Proving the ground-state spin of a seven-site cluster with 11 bonds as a hopping varies

The seven sites have one orbital each, and the 11 bonds are 1–2–3–4–5–6, 1–6, 1–7, 2–6, 3–7, 4–7 and 5–7. The Hamiltonian is H = −t Σ hᵢⱼ + U Σ nᵢ↑nᵢ↓, where hᵢⱼ = Σσ (c†ᵢσ cⱼσ + h.c.) hops along a bond. Here t = 1 and U = 4, so energies are in units of t.

Let H(λ) be this Hamiltonian with the hopping on 2–6 multiplied by λ. E(S) is the finite model's lowest energy with six electrons and total spin S. Which spin is lowest at each point of 1 ≤ λ ≤ 2?

Lower bounds are rounded down, intervals where the spin is proved are rounded inwards, and those that contain a crossing outwards. Percentages come from the printed intervals.

Values on a grid prove nothing in between, but each E is a minimum of functions linear in λ, and so is concave. It therefore lies above the chord through any two lower bounds, between their points, and below the straight line ⟨H(λ)⟩ of any one trial state, whose slope is that state's hopping energy on the scaled bonds per unit λ. The lower bounds below come from verified Cholesky factorizations (the numbers of multiplets are 490 for S = 0 and 588 for S = 1; 0.4 s in all), and the lines from the lowest state at each point, rounded upwards.

λ | E(0) ≥ | line above E(0) | E(1) ≥ | line above E(1) | other spins ≥
1 | −6.7112 | −6.2501 − 0.461λ | −6.5079 | −5.3043 − 1.2035λ | −4.8486
1.28 | −6.8628 | −6.0625 − 0.6251λ | −6.8621 | −5.1691 − 1.3225λ | −5.1260
1.5 | −7.0156 | −5.8687 − 0.7645λ | −7.1619 | −5.0609 − 1.4006λ | −5.3701
2 | −7.7516 | −4.6312 − 1.5601λ | −7.8988 | −4.8204 − 1.5391λ | −5.9953

The lines above E(1) from λ = 1.5 and 2 meet at λ ≈ 1.7365, at a height of −7.4930. The nearest rival chord, under E(0), is at −7.3637 there and clears both ends too, so S = 1 on that whole interval. Between λ = 1 and 1.28, the chord under E(1) minus the line −6.2501 − 0.461λ above E(0) goes from 0.2032 to −0.02192, which gives S = 0 from 1 up to 1.252. Between λ = 1.5 and 1.28, the chord under E(0) minus the line −5.0609 − 1.4006λ above E(1) goes from 0.1462 to −0.009132, which gives S = 1 from 1.5 down to 1.293. The points were chosen one at a time, each near the middle of a long stretch that was still open. Using every interval's chords and the lines from its two ends, they decide this much:

point added | proved | share of the range left open
1 and 2 | S = 0 on (1, 1.21); S = 1 on (1.71, 2) | 50%
1.5 | S = 0 on (1, 1.23); S = 1 on (1.32, 2) | 9.0%
1.28 | S = 0 on (1, 1.2807); S = 1 on (1.2815, 2) | 0.080%

The singlet and the triplet cross somewhere in 1.2807 ≤ λ ≤ 1.2815. At λ = 1.28 their lines' slopes are −0.6251 and −1.3225, so raising λ favours the triplet.